Free energy of a mixed-spin Heisenberg cluster of seven sites

Quantum spins a, d, e, f, g of size 1/2 and b, c of size 1 have H = ΣJ S·S′ = −2 (a·e + b·c + f·g) + b·d + b·e + c·f + c·g. With ħ and Boltzmann's constant 1, bound F = −T ln Z at T = 1.

Bounds are rounded outwards (lower ones down, upper ones up), and the gaps between them come from the printed numbers.

There are 2⁵ × 3² = 288 states. With X = S(S + 1) = 3/4 and 2, the means mₙ of Hⁿ over them are m₁ = 0, m₂ = ΣJ²XX′/3 = (2×4×(3/4)² + 4×2² + 4×(3/4)×2)/3 = 53/6 and, with one triangle, cfg, m₃ = (2/3)ΣΠ(JX) − ΣJ³XX′/6 = (2/3)(−9/4) − (−35)/6 = 13/3. Exact integer traces give the next ones as 175, 865/4, 114751/24, 162827/16.

Adding angular momenta, −2 a·e ≥ −1/2, −2 b·c ≥ −2, b·(d + e) ≥ −2, c·(f + g) ≥ −2 and −2 f·g ≥ −1/2, so H ≥ −7. Likewise −2 a·e ≤ 3/2, −2 b·c ≤ 4, b·(d + e) ≤ 1, c·(f + g) ≤ 1 and −2 f·g ≤ 3/2, so H ≤ 9.

Z/288 is the mean over the spectrum of φ(x) = exp(−x), whose derivatives alternate in sign. A Gauss, Radau or Lobatto rule replaces the spectrum by a few weighted nodes with the same first K moments. It fixes none, one or both of those two ends as nodes, and the others are the roots of an orthogonal polynomial. By Hermite's remainder it overestimates Z if it has a node at −7, and otherwise underestimates it.
K = 2: Radau gives (53/347) φ(−7) + (294/347) φ(53/42) ≈ 167.5 + 0.2, so F ≥ −10.786.
   Radau gives (486/539) φ(−53/54) + (53/539) φ(9) ≈ 2.406 + 1×10⁻⁵, so F ≤ −6.540.
K = 3: Lobatto gives 0.09530 φ(−7) + 0.8539 φ(16/65) + 0.05077 φ(9) ≈ 104.5 + 0.7 + 6×10⁻⁶, so F ≥ −10.319.
   Gauss, from the roots of 318x² − 156x − 2809, gives 0.5411 φ(−2.737) + 0.4589 φ(3.227) ≈ 8.355 + 0.018, so F ≤ −7.787.
K = 4: Radau, from the roots of 13865x² − 30703x − 92313, gives 0.03761 φ(−7) + 0.6241 φ(−1.701) + 0.3383 φ(3.915) ≈ 41.24 + 3.42 + 0.01, so F ≥ −9.463.
   Radau, from the roots of 21545x² + 20161x − 160153, gives 0.43611 φ(−3.2342) + 0.5468 φ(2.298) + 0.01707 φ(9) ≈ 11.071 + 0.055 + 2×10⁻⁶, so F ≤ −8.072.
K = 5: Lobatto, from the roots of x² − 0.80311x − 7.0054, gives 0.025218 φ(−7) + 0.5379 φ(−2.276) + 0.4275 φ(3.079) + 0.009394 φ(9) ≈ 27.65 + 5.24 + 0.02 + 1×10⁻⁶, so F ≥ −9.157.
   Gauss, from the roots of x³ − 0.97129x² − 19.335x + 4.2464, gives 0.2609 φ(−4.055) + 0.5437 φ(0.2178) + 0.1954 φ(4.809) ≈ 15.05 + 0.44 + 0.002, so F ≤ −8.403.
K = 6: Radau, from the roots of x³ − 3.1801x² − 14.444x + 18.953, gives 0.012686 φ(−7) + 0.3697 φ(−3.196) + 0.4786 φ(1.131) + 0.1390 φ(5.245) ≈ 13.91 + 9.03 + 0.15 + 0.0007, so F ≥ −8.803.
   Radau, from the roots of x³ + 0.8215x² − 17.66x − 9.080, gives 0.2010 φ(−4.380) + 0.5220 φ(−0.5096) + 0.2730 φ(4.068) + 0.003999 φ(9) ≈ 16.05 + 0.87 + 0.005 + 5×10⁻⁷, so F ≤ −8.491.

Twenty traces took 0.02 s. Gaps are relative to −T ln 288 − F, which is 2.94 at the last row's midpoint, and some odd K are skipped.
K | F ≥ | F ≤ | gap
6 | −8.803 | −8.491 | 11%
7 | −8.703 | −8.566 | 4.7%
8 | −8.629 | −8.584 | 1.5%
9 | −8.613 | −8.596 | 0.58%
10 | −8.6034 | −8.5990 | 0.15%
12 | −8.60091 | −8.60060 | 0.011%
14 | −8.600743 | −8.600727 | 0.00054%
16 | −8.60073475 | −8.60073427 | 1.6×10⁻⁵%
For the lower bound at K = 6, the floor −6.14 from a certified diagonalization gives −8.706.

The susceptibility has χT = tr M²e^(−H/T)/Z, with M = ΣSᶻ. The same rules bound that trace, on the spectrum weighted by M², and it is divided by the opposite bound on Z. The mean of M² over all states is ΣX/3 = 31/12, that of M²H is (2/9)ΣJXX′ = −17/18, and higher powers of H give 1127/72, −97/36, 8093/36, 3913/48. With K = 12:
T | F ≥ | F ≤ | χT ≥ | χT ≤
4 | −23.680 | −23.679 | 2.593 | 2.594
2 | −13.171 | −13.170 | 2.280 | 2.281
1 | −8.601 | −8.600 | 1.552 | 1.554
1/2 | −6.92 | −6.87 | 0.76 | 0.90
1/4 | −6.68 | −6.26 | 0.07 | 3.55